Ground-state bootstrap of a Kerr oscillator with four-photon driving

A bosonic mode a has, with no cut-off on the number of quanta,
  H = a†²a² − 4a†a − 0.25(a†⁴ + a⁴).
Bound its lowest eigenvalue E₀ on both sides.

Bounds, including derived ones, are rounded outwards (lower ones down, upper ones up). Widths and growth factors come from the printed numbers, and keep two significant digits.

H conserves a†a modulo 4. Means are taken in a ground state, averaged over all phase rotations that fix H and complex conjugation, so they are real. The equation of motion is
  [a, H] = −a†³ + 2a†a² − 4a
For y(m, n) = ⟨a†ᵐaⁿ⟩, stationarity is the recursion
  n y(m + 3, n − 1) + 2(m − n) y(m + 1, n + 1) − m y(m − 1, n + 3) + 1.5n(n − 1) y(m + 2, n − 2) + (m − n)(m + n − 5) y(m, n) − 1.5m(m − 1) y(m − 2, n + 2) + n(n − 2)(n − 1) y(m + 1, n − 3) − m(m − 2)(m − 1) y(m − 3, n + 1) + 0.25n(n − 3)(n − 2)(n − 1) y(m, n − 4) − 0.25m(m − 3)(m − 2)(m − 1) y(m − 4, n) = 0
Some of its first cases, as ⟨[O, H]⟩ = 0, are
  O = a⁴: 8⟨a†a⁵⟩ − 4⟨a†³a³⟩ − 4⟨a⁴⟩ − 18⟨a†²a²⟩ − 24⟨a†a⟩ − 6 = 0
  O = a†a⁵: ⟨a⁸⟩ + 8⟨a†²a⁶⟩ − 5⟨a†⁴a⁴⟩ + 4⟨a†a⁵⟩ − 30⟨a†³a³⟩ − 60⟨a†²a²⟩ − 30⟨a†a⟩ = 0
No operator lowers the ground energy, so ⟨O†[H, O]⟩ ≥ 0:
  O = a: ⟨a⁴⟩ − 2⟨a†²a²⟩ + 4⟨a†a⟩ ≥ 0
  O = a†: −⟨a⁴⟩ + 2⟨a†²a²⟩ − 4 ≥ 0
  O = a†a: 4⟨a⁴⟩ ≥ 0
  O = a²: 2⟨a†a⁵⟩ − 4⟨a†³a³⟩ + 3⟨a⁴⟩ + 6⟨a†²a²⟩ ≥ 0
  O = a†²: −2⟨a†a⁵⟩ + 4⟨a†³a³⟩ − 7⟨a⁴⟩ + 18⟨a†²a²⟩ − 12 ≥ 0

For a short certificate, H equals −15 + Σ v†Gv, where the positive pivots of G's Gaussian elimination show that it is a sum of squares:
  v = (a†a, 1), G = [0.47, −2.595; −2.595, 14.64], pivots ≈ 0.47, 0.31
    v†Gv = 0.47a†²a² − 4.72a†a + 14.64
  v = (a², a†²), G = [0.35, −0.25; −0.25, 0.18], pivots ≈ 0.35, 0.0014
    v†Gv = −0.25(a†⁴ + a⁴) + 0.53a†²a² + 0.72a†a + 0.36
So E₀ ≥ −15.

By themselves, squares O†O with O above degree 2 add nothing, since their leading terms can't cancel. They count in the rows that impose both ⟨O†O⟩ ≥ 0 and ⟨O†[H, O]⟩ ≥ 0. The table has the least and greatest ⟨H⟩ that the constraints allow, for all O up to a degree, from exactly checked semidefinite duals. The width between them is relative to 1.45, the best upper bound's gain over the best coherent state, whose energy is about −8.

constraints | free moments | lower | upper | width | seconds
squares only | 3 | −14.62 | none | — | 0.02
both, degree 2 | 4 | −14.62 | −1.99 | 8.7 | 0.06
both, degree 3 | 6 | −13.12 | −3.52 | 6.6 | 0.07
both, degree 4 | 7 | −9.97 | −4.42 | 3.8 | 0.1
both, degree 5 | 9 | −9.472 | −8.66 | 0.56 | 0.1
both, degree 6 | 10 | −9.44596 | −8.81 | 0.44 | 0.1
both, degree 7 | 12 | −9.44554536 | −8.85 | 0.41 | 0.3
both, degree 8 | 13 | −9.44554536 | −9.400 | 0.031 | 0.4
both, degree 9 | 15 | −9.44554536 | −9.44554535 | 6.9×10⁻⁹ | 0.6

A trial state with 70 oscillator states gives E₀ ≤ −9.44554535. With constraints left out at degree 8, and a looser tolerance that alone can cost up to 2×10⁻⁸, each bound's distance from the opposite end of the best interval, [−9.44554536, −9.44554535], grows by the factor in brackets:

restriction | lower | upper
O above degree 2 only annihilates | −13.20 (×3.8×10⁸) | −2.33 (×160)
O above degree 2 has at most one creation operator | −12.79 (×3.3×10⁸) | −3.70 (×130)
⟨O†[H, O]⟩ ≥ 0 only to degree 7, stationarity kept | −9.44554537 (×2.0) | −9.396 (×1.1)
⟨O†O⟩ only to degree 7 | −9.44554537 (×2.0) | −8.89 (×12)

With ⟨H⟩ at most the trial state's energy, the constraints bound other means, beside uncertified values.

mean of | certified at degree 8 | an optimum with squares only
a†a | [3.95057, 3.95058] | 5.50
a†²a² | [15.66155, 15.66156] | 24.77

The best coherent state, rounded to a = 2, gives E₀ ≤ −8.000. On the Fock states |3⟩, |7⟩, |11⟩, |15⟩, |19⟩,
  H = [−6, −0.5√210, 0, 0, 0; −0.5√210, 14, −3√55, 0, 0; 0, −3√55, 66, −1.5√910, 0; 0, 0, −1.5√910, 150, −3√646; 0, 0, 0, −3√646, 266],
and the vector (1, 0.47, 0.17, 0.06, 0.02) gives E₀ ≤ −9.432. The ratio ⟨a†²a²⟩/⟨a†a⟩² is in [1.0034, 1.0035], so the quanta are bunched.